The hyperfine ground state of a quantum dot with 276 nuclei

A spin 1/2, S₁, has H = Σ A S₁·I (model values, MHz) with 4 × ⁷⁵As (I = 3/2, A = 30), 4 × ¹¹⁵In (I = 9/2, A = 20), 6 × ¹¹⁵In (I = 9/2, A = 6), 12 × ⁷⁵As (I = 3/2, A = 4), 50 × ¹¹⁵In (I = 9/2, A = 3), 100 × ⁷⁵As (I = 3/2, A = 2) and 100 × ¹¹⁵In (I = 9/2, A = 1). Bound the lowest energy E₀.

Bounds are rounded outwards (lower ones down, upper ones up), term by term in the sums for δ and for the coupled state. Errors come from the printed bounds.

E₀ is at least the sum of the minima of H's parts, and for spins a ≤ b a dot product lies between −a(b+1) and ab. Nucleus by nucleus, E₀ ≥ −4×30×(1/2)×(3/2 + 1) − 4×20×(1/2)×(9/2 + 1) − 6×6×(1/2)×(9/2 + 1) − 12×4×(1/2)×(3/2 + 1) − 50×3×(1/2)×(9/2 + 1) − 100×2×(1/2)×(3/2 + 1) − 100×1×(1/2)×(9/2 + 1) = −1466.5.

Call the groups' total spins S₂ to S₈. A star of bonds has no sign problem, so by Perron–Frobenius the ground state has each at its largest size, K = 4×3/2 = 6 for S₂, 4×9/2 = 18 for S₃, 6×9/2 = 27 for S₄, 12×3/2 = 18 for S₅, 50×9/2 = 225 for S₆, 100×3/2 = 150 for S₇ and 100×9/2 = 450 for S₈. Lieb–Mattis gives its total spin, S = |6 + 18 + 27 + 18 + 225 + 150 + 450 − 1/2| = 1787/2. The collinear state gives E₀ ≤ −(1/2)×(30×6 + 20×18 + 6×27 + 4×18 + 3×225 + 2×150 + 1×450) = −1099.5, and group by group E₀ ≥ −30×(1/2)×(6 + 1) − 20×(1/2)×(18 + 1) − 6×(1/2)×(27 + 1) − 4×(1/2)×(18 + 1) − 3×(1/2)×(225 + 1) − 2×(1/2)×(150 + 1) − 1×(1/2)×(450 + 1) = −1132.5.

Slice the couplings into nested layers, each with one coupling to a sum of spins S(…):
  10 S₁·S₂ ≥ −10×(1/2)×(6 + 1) = −35
  14 S₁·S(2,3) ≥ −14×(1/2)×(24 + 1) = −175
  2 S₁·S(2,3,4) ≥ −2×(1/2)×(51 + 1) = −52
  S₁·S(2,3,4,5) ≥ −1×(1/2)×(69 + 1) = −35
  S₁·S(2…6) ≥ −1×(1/2)×(294 + 1) = −147.5
  S₁·S(2…7) ≥ −1×(1/2)×(444 + 1) = −222.5
  S₁·S(2…8) ≥ −1×(1/2)×(894 + 1) = −447.5
So E₀ ≥ −1114.5.

For spin 1/2 and A > 0 the ground state has every group up and the central spin down, mixed with single flip-flops. Its energy is −ΣAK/2 − δ, where the secular equation reads δ = Σ A²K/(2ΣAK + 2δ − A). Here 2ΣAK = 4398 and A²K = 30²×6 = 5400, 20²×18 = 7200, 6²×27 = 972, 4²×18 = 288, 3²×225 = 2025, 2²×150 = 600, 1²×450 = 450. The right side falls with δ, so upper and lower bounds alternate, starting from half the largest A:
  δ ≤ 15 gives δ ≥ 5400/4398 + 7200/4408 + 972/4422 + 288/4424 + 2025/4425 + 600/4426 + 450/4427 ≥ 1.227 + 1.633 + 0.219 + 0.065 + 0.457 + 0.135 + 0.101 = 3.837
  δ ≥ 3.837 gives δ ≤ 5400/4375.674 + 7200/4385.674 + 972/4399.674 + 288/4401.674 + 2025/4402.674 + 600/4403.674 + 450/4404.674 ≤ 1.235 + 1.642 + 0.221 + 0.066 + 0.46 + 0.137 + 0.103 = 3.864
So E₀ ≥ −(4398/4 + 3.864) = −1103.364, and E₀ ≤ −1103.337.

From above, couple spins of sizes a and b to c (a ⊗ b → c), step by step. In a coupled state Sᵢ acts as gᵢS(X) (projection theorem), with g = 1 at first. Joining X to Y adds the energy G times the product S(X)·S(Y), where G = Σ A gᵢgⱼ over the bonds between them:
  Align S(2…7) to 444: g = 1/74 for spin 6, 3/74 for spin 18, 9/148 for spin 27, 25/74 for spin 150 and 75/148 for spin 225.
  S₁ with S(2…7), 1/2 ⊗ 444 → 887/2: product (197135.75 − 0.75 − 197580)/2 = −222.5, G = 30×(1/74) + 20×(3/74) + 6×(9/148) + 4×(3/74) + 3×(75/148) + 2×(25/74) = 583/148, energy < −876.46; g scales by (0.75 − 222.5)/197135.75 = −1/889 and 890/889.
  S(1…7) with S₈, 887/2 ⊗ 450 → 1787/2: product (799235.75 − 197135.75 − 202950)/2 = 199575, G = 1×(−1/889) = −1/889, energy < −224.49.
So E₀ ≤ −876.46 − 224.49 < −1100.9, with S = 1787/2.

Diagonalizing 8 states certifies −1103.3605 ≤ E₀ ≤ −1103.3604 MHz. Measured from the upper end, and relative to the 3.8604 that it gains below the collinear state, the errors are 9407% for nuclei, 755% for groups, 289% for layers, 0.093% for δ's lower bound on E₀ and 64% for the coupled state. At total Sᶻ = 1787/2, ⟨Sᶻ⟩ ≈ −0.498 for S₁, 5.999 for S₂, 17.999 for S₃, 27.000 for S₄, 18.000 for S₅, 225.000 for S₆, 150.000 for S₇ and 450.000 for S₈.